Closed-walk bounds for the Γ-matrix Kitaev model on the line graph of the prismatic pentagonal lattice, K = (3, 1, 2, 2, 2)

Eight-level systems, each with seven anticommuting Hermitian matrices Γ that square to 1, sit on the infinite line graph of the prismatic pentagonal lattice (a site on each of its bonds, with two sites joined if those bonds meet). Its 2D cell has five sites (A, B1, B2, C1, C2), and C1(−1,1) is C1 shifted by (−1,1) cells. Each cell's twelve bonds form five symmetry classes:
class 1, K₁ = 3: B1–C1(−1,1), B1–C2(0,1), B2–C1, B2–C2 (making chains)
class 2, K₂ = 1: C1–C2, C1–C2(1,0) (making chains)
class 3, K₃ = 2: A–B1, A–B1(−1,0), A–B2, A–B2(−1,0) (making one-dimensional strands)
class 4, K₄ = 2: B1–B2 (making dimers)
class 5, K₅ = 2: A–A(1,0) (making chains)
A site uses a different Γ for each of its bonds in H = Σ K ΓᵢΓⱼ. Bound the ground-state energy per site, e, without assuming a flux sector.

Bounds are rounded outwards (lower ones down, upper ones up). Gaps come from the printed bounds.

Kitaev's mapping turns H into free Majorana fermions with conserved bond signs uᵢⱼ = −uⱼᵢ = ±1. For the best signs, e = −⟨|ε|⟩/2, averaged over the eigenvalues ε of Mᵢⱼ = iKuᵢⱼ. Row sums show |ε| ≤ 12. The moments μₙ = ⟨εⁿ⟩ count closed walks, and odd loops cancel against their reverses. Let w₁, w₂, w₃, w₄, w₅, w₆ be the mean product of iu around these loops, from −1 (π flux) to 1:
w₁: A–B1–B2–A(1,0), two squares a cell
w₂: A–B1–A(1,0)–B2, one square a cell
w₃: A–B2–C2–B1(0,−1)–C1(−1,0)–B2(−1,0), two hexagons a cell
w₄: A–A(1,0)–B2–C2–C1(−1,0)–B2(−1,0), four hexagons a cell
w₅: A–B1–B2–C2–C1(−1,0)–B2(−1,0), four hexagons a cell
w₆: A–B2–C1–C2–C1(−1,0)–B2(−1,0), four hexagons a cell
With ΣK² = 24 at A, 30 at B1 and 20 at C1,
  μ₂ = 124/5
  μ₄ = 5508/5 + (256/5)w₁ + (128/5)w₂
  μ₆ = 288508/5 + (32256/5)w₁ + (16128/5)w₂ + (7776/5)w₃ + (3456/5)w₄ + (3456/5)w₅ + (1728/5)w₆
  μ₈ = 16415108/5 + (3018752/5)w₁ + (1509376/5)w₂ + (1130112/5)w₃ + (520704/5)w₄ + (548352/5)w₅ + (246528/5)w₆ + (787392/5)v
where −1 ≤ v ≤ 1 averages the 104 further loops a cell that 8 steps can trace.

Cauchy–Schwarz gives e ≥ −√μ₂/2 ≥ −2.4900. An even polynomial that touches t = |ε| from above at 3 and 7 uses more:
  53361 + 9223t² − 137t⁴ + t⁶ − 42000t = (t − 3)²(t − 7)²(121 + 20t + t²) ≥ 0.
Averaging gives 42000⟨|ε|⟩ ≤ 944369/5 − (2816/5)w₁ − (1408/5)w₂ + (7776/5)w₃ + (3456/5)w₄ + (3456/5)w₅ + (1728/5)w₆, which is at most 965009/5, at w₁ = −1, w₂ = −1, w₃ = 1, w₄ = 1, w₅ = 1 and w₆ = 1. So e ≥ −965009/420000 > −2.2977.

For a trial sector, take u = 1 along each bond as listed, but −1 on B1–C1(−1,1), C1–C2(1,0), A–B1, A(0,1)–B2(0,1) and A(0,1)–A(1,1), repeated by (2,0) and (1,−1). Then w₁ = −1, w₂ = −1, w₃ = 1, w₄ = 1, w₅ = −1 and w₆ = 1, and this sector has μ₄ = 5124/5 and μ₆ = 249628/5. Hölder's inequality gives e ≤ −√(μ₂³/μ₄)/2 ≤ −1.9289, and polynomials under |ε| of degree 8 and 60 give −2.1137 and −2.2201. An uncertified band sum is −2.2202.

Any even polynomial above |ε| on [0, 12] bounds e from below once every loop is given its worst flux. A linear program picks one of each degree, and Sturm's theorem checks it. The last two columns describe the uncertified optimum, and like the gap they use the loop relations.
degree | loop types | e ≥ | with loop relations | relative gap to −2.2201 | touches at t | w₁, w₂, w₃, w₄
2 | 0 | −2.4900 | −2.4900 | 12% | 5.0 | –
4 | 2 | −2.4144 | −2.4144 | 8.8% | 4.6, 12.0 | −1, −1
6 | 6 | −2.2950 | −2.2809 | 2.7% | 3.0, 7.1 | −1, −1, 1, 1
8 | 37 | −2.2937 | −2.2724 | 2.4% | 2.9, 7.0, 12.0 | −1, −1, 1, 1
10 | 169 | −2.2931 | −2.2440 | 1.1% | 2.3, 5.6, 7.9 | −0.49, −1, 1, 0.49
Loops of types 1 and 4 merge into one of type 5, whose sign is their product. That relation requires −w₁ + w₄ + w₅ ≤ 1. Without the relations, the optimum at degree 6 has w₁ = −1, w₄ = 1 and w₅ = 1, which makes the left side 3.

The best lower bound is the table's entry for degree 10 with loop relations, from a separate polynomial that isn't printed. So −2.2440 ≤ e ≤ −2.2201. At degree 10 with the loop relations, w₃ ≤ −0.44 would force e ≥ −2.2199, so over 28% of those hexagons have zero flux. The 0.0239 between the bounds is too wide for this energy argument to fix the sign of w₁, w₂ or w₃. Only w₁, w₂ and w₃ were tested in this way.